Driven two-mode Jaynes–Cummings model with a cross-Kerr term: lowest level of a sector

A doublet (σz = ±1, σ₊ = σ₋† = |↑⟩⟨↓|) couples to untruncated oscillators a and b. In units of a's quantum,
H = a†a + 1.5b†b + 0.5σz + 0.1a†a b†b + 0.4(abσ₊ + a†b†σ₋) + 1.5(σ₊ + σ₋).
Enclose the lowest energy E among the states that H connects to |0,0,↓⟩ (no quanta in a, none in b).

Bounds are rounded outwards (lower ones down, upper ones up). Gaps, misses and percentage errors come from the printed numbers.

abσ₊ annihilates |0,0,↓⟩, and σ₊ and a†b†σ₋ alternately generate |0,0,↓⟩, |0,0,↑⟩, |1,1,↓⟩, |1,1,↑⟩, |2,2,↓⟩, …. In this chain d(n) = ⟨n|H|n⟩ and β(n) = ⟨n−1|H|n⟩², counting sites from 0.
|j,j,↓⟩: d(2j) = j + 1.5j − 0.5 + 0.1j² = 0.1j² + 2.5j − 0.5, β(2j) = 0.16j².
|j,j,↑⟩: d(2j+1) = j + 1.5j + 0.5 + 0.1j² = 0.1j² + 2.5j + 0.5, β(2j+1) = 2.25.
Thus d = −0.5, 0.5, 2.1, 3.1, 4.9, 5.9, 7.9, 8.9, … and β = 0, 2.25, 0.16, 2.25, 0.64, 2.25, 1.44, 2.25, ….

For any weight q > 0, a link can lower the energy by at most qψ(n)² + (β/q)ψ(n−1)², by a completed square. So H ≥ diag R, with R(n) = d(n) − q(n) − β(n+1)/q(n+1) and q(0) = 0. The weights q(2j) = 2j and q(2j+1) = 2 give
R(2j) = 0.1j² + 2.5j − 0.5 − 2j − 1.125 = 0.1j² + 0.5j − 1.625,
R(2j+1) = 0.1j² + 2.5j + 0.5 − 2 − 0.08(j+1) = 0.1j² + 2.42j − 1.58.
So R = −1.625, −1.58, −1.025, 0.94, −0.225, … and E ≥ R(0) = −1.625.

Now keep sites 0 to 3 exact. For the tail, q(2j) = 2.5j and q(2j+1) = 4 give
R(2j) = 0.1j² + 2.5j − 0.5 − 2.5j − 0.5625 = 0.1j² − 1.0625,
R(2j+1) = 0.1j² + 2.5j + 0.5 − 4 − 0.064(j+1) = 0.1j² + 2.436j − 3.564.
Beyond site 3, R(n) ≥ R(4) = −0.6625 ≥ x = −1.6, so there the pivots of H − x, eliminated inwards by p(n) = d(n) − x − β(n+1)/p(n+1), are at least q(n). From q(4) = 5, rounding down:
p(3): 4.7 − 0.64/5 → 4.572
p(2): 3.7 − 2.25/4.572 → 3.207
p(1): 2.1 − 0.16/3.207 → 2.05
p(0): 1.1 − 2.25/2.05 → 0.002
All are positive, so E ≥ −1.6. The state ψ = (50, −37, 5, −1) has Σψ² = 3895 and Σdψ² = −1250 + 684.5 + 52.5 + 3.1 = −509.9, and the links subtract 2(1850√2.25 + 185√0.16 + 5√2.25) ≥ 5713, so ⟨H⟩ ≤ (−509.9 − 5713)/3895 ≤ −1.597.

The coupling lowers the level by S = d(0) − E ≈ 1.10. Each row is a separate certificate, whose pivots keep more digits than the worked ones.
last site kept | lower (pivots) | upper (chain cut there) | gap/S | time
1 | −1.604 | −1.581 | 0.021 | 4 ms
2 | −1.5988 | −1.5960 | 0.0025 | 3 ms
3 | −1.598379 | −1.598306 | 6.6e-5 | 3 ms
4 | −1.5983672 | −1.5983617 | 5.0e-6 | 3 ms
5 | −1.598364581 | −1.598364504 | 7.0e-8 | 3 ms

The bound −1.625 misses by 2.4% of S, of which 76% is ⟨R⟩ − R(0) and 24% the dropped squares. Uncertified, ⟨a†a⟩ ≈ 0.00599, ⟨b†b⟩ ≈ 0.00599 and ⟨σz⟩ ≈ −0.305.

Second-order perturbation theory about site 0 gives −0.5 − 2.25/1 ≈ −2.750, which is too low by 105% of S. Fourth order adds (2.25/1²)(2.25/1 − 0.16/2.6) ≈ 4.924, and the sum, 2.174, is too high by 343% of S.

With the couplings scaled by λ, new round weights, and the miss and S taken from each row's upper bound:
λ | bound from the least R | E | its miss/S
0.25 | −0.6875 | [−0.6254, −0.6253] | 50%
0.5 | −0.9500 | [−0.9046, −0.9045] | 11%
1.5 | −2.525 | [−2.346, −2.345] | 9.8%
2 | −3.500 | [−3.116, −3.115] | 15%
3 | −5.000 | [−4.696, −4.695] | 7.3%